Grand potential of free fermions on a two-dimensional net with coordination 5 and 6 at T = 1/2

The infinite net has sites A, B, C and D in each cell (r₁,r₂). The bonds are A–B(−1,0), A–C, A–C(−1,0), A–C(−1,−1), A–D, A–D(0,−1), B–C, B–D, B–D(1,0), B–D(0,−1), C–D and their translates, where a bare letter means cell 0. Spinless fermions hop with the one-particle matrix h, whose elements are −1 on every bond, with site energies −1 measured from the chemical potential. With Boltzmann's constant 1, bound W = −1/2 − T ln 2 − Ω, where Ω is the grand potential per site.

Bounds are rounded outwards (lower ones down, upper ones up), and the gaps between them come from the printed numbers.

Over h's eigenvalues ε, Ω = ⟨ε⟩/2 − T⟨ln 2cosh(ε/2T)⟩. So W is the mean of g(x) = (1/2) ln cosh(√x) over the spectrum of x = h². As a sum of T ln(1 + x/ν²) over Matsubara frequencies ν, g has derivatives of alternating sign. The largest absolute row sum of h is 7, so x ≤ 49.

Summing the squares in a row of hᵏ gives the diagonal of h²ᵏ.
At A and D, h²: 7×1² = 7; h⁴: 7² + 2×4² + 3×3² + 7×2² + 7×1² = 143; h⁶: 25² + 24² + 22² + 2×19² + 18² + 16² + 13² + 12² + 2×10² + 2×9² + 2×8² + 7² + 6² + 3×5² + 3×4² + 5×3² + 7×2² + 4×1² = 4075.
At B and C, h²: 6×1² = 6; h⁴: 6² + 2×4² + 3×3² + 4×2² + 9×1² = 120; h⁶: 3×22² + 2×19² + 16² + 13² + 3×10² + 3×7² + 3×6² + 2×5² + 6×4² + 3×3² + 3×2² + 9×1² = 3348.

For k = 0, 1, …, the moments mₖ = ⟨xᵏ⟩ begin 1, 13/2, 263/2, 7423/2, 237983/2, 8147383/2, 290452751/2, 10645164767/2. The means of (49 − x)xᵏ begin 85/2, 187, 2732, 62872, 1756892, 54384508.

A Gauss, Radau or Lobatto rule replaces the spectrum by a few weighted nodes with the same moments up to order K, fixing none, one or both ends of x's range as nodes. The others are the roots of a polynomial that is orthogonal under the weight which vanishes at those ends. The rule integrates a Hermite interpolant of g, whose remainder has one sign, so rules with a node at 0 give lower bounds and the others upper bounds.
K = 1: Lobatto gives (85/98) g(0) + (13/98) g(49), so W ≥ 0.418.
   Gauss gives g(13/2), so W ≤ 0.932.
K = 2: Radau gives (357/526) g(0) + (169/526) g(263/13), so W ≥ 0.611.
   Radau gives (425/446) g(22/5) + (21/446) g(49) ≈ 0.6763 + 0.1485, so W ≤ 0.825.
K = 3: Lobatto gives 0.6061 g(0) + 0.3722 g(2732/187) + 0.02168 g(49) ≈ 0 + 0.582 + 0.068, so W ≥ 0.650.
   Gauss, from the roots of 119x² − 3809x + 9110, gives 0.8546 g(2.603) + 0.1454 g(29.40) ≈ 0.410 + 0.344, so W ≤ 0.754.
K = 4: Radau, from the roots of 911x² − 38051x + 249620, gives 0.4891 g(0) + 0.4192 g(8.151) + 0.09171 g(33.62) ≈ 0 + 0.4538 + 0.2341, so W ≥ 0.687.
   Radau, from the roots of 27047x² − 720392x + 1431080, gives 0.8164 g(2.162) + 0.1738 g(24.47) + 0.009823 g(49) ≈ 0.338 + 0.370 + 0.031, so W ≤ 0.739.
K = 5: Lobatto, from the roots of 71554x² − 2612875x + 14115676, gives 0.4436 g(0) + 0.43903 g(6.5926) + 0.112567 g(29.9236) + 0.004841 g(49) ≈ 0 + 0.41276 + 0.26887 + 0.01527, so W ≥ 0.696.
   Gauss, from the roots of 13565x³ − 726027x² + 8820282x − 12205780, gives 0.74123 g(1.5843) + 0.19695 g(15.652) + 0.06182 g(36.29) ≈ 0.2384 + 0.3214 + 0.1648, so W ≤ 0.725.

Gaps are relative to the last row's midpoint, W ≈ 0.713, and some odd K are skipped.
K | W ≥ | W ≤ | gap/W
6 | 0.706 | 0.721 | 2.1%
7 | 0.7085 | 0.7167 | 1.2%
8 | 0.7110 | 0.7156 | 0.65%
10 | 0.7124 | 0.7139 | 0.21%
12 | 0.71289 | 0.71338 | 0.069%
14 | 0.71302 | 0.71320 | 0.025%
16 | 0.713068 | 0.713124 | 0.0079%
18 | 0.713084 | 0.713104 | 0.0028%
20 | 0.7130900 | 0.7130968 | 0.00095%
These rules and 20 exact moments took 0.3 s. The high-temperature series begins 13/8 − 263/48 + 7423/180 − 4045711/10080 ≈ −364.0, with growing terms. Over a range of T, K = 8 gives:
T | W ≥ | W ≤
2 | 0.346221 | 0.346222
1 | 0.53723 | 0.53735
1/2 | 0.7110 | 0.7156
1/4 | 0.826 | 0.852
1/8 | 0.887 | 0.936

Now reverse the hopping's sign on the bond A–D and its translates.
At A and D, h²: 7×1² = 7; h⁴: 7² + 3² + 6×2² + 9×1² = 91; h⁶: 17² + 16² + 15² + 2×14² + 11² + 2×8² + 6² + 2×5² + 4×4² + 5×3² + 6×2² + 9×1² = 1639.
At B and C, h²: 6×1² = 6; h⁴: 6² + 4² + 3² + 5×2² + 11×1² = 92; h⁶: 2×18² + 16² + 15² + 14² + 11² + 8² + 4×6² + 4×5² + 2×4² + 4×3² + 4×2² + 10×1² = 1848.
The moments become 1, 13/2, 183/2, 3487/2, 77663/2, 1879703/2, …, first differing at m₂. With the same K for both models, it takes K = 4 to prove that this lowers Ω, by W ≥ 0.766 against the old bound, W ≤ 0.739.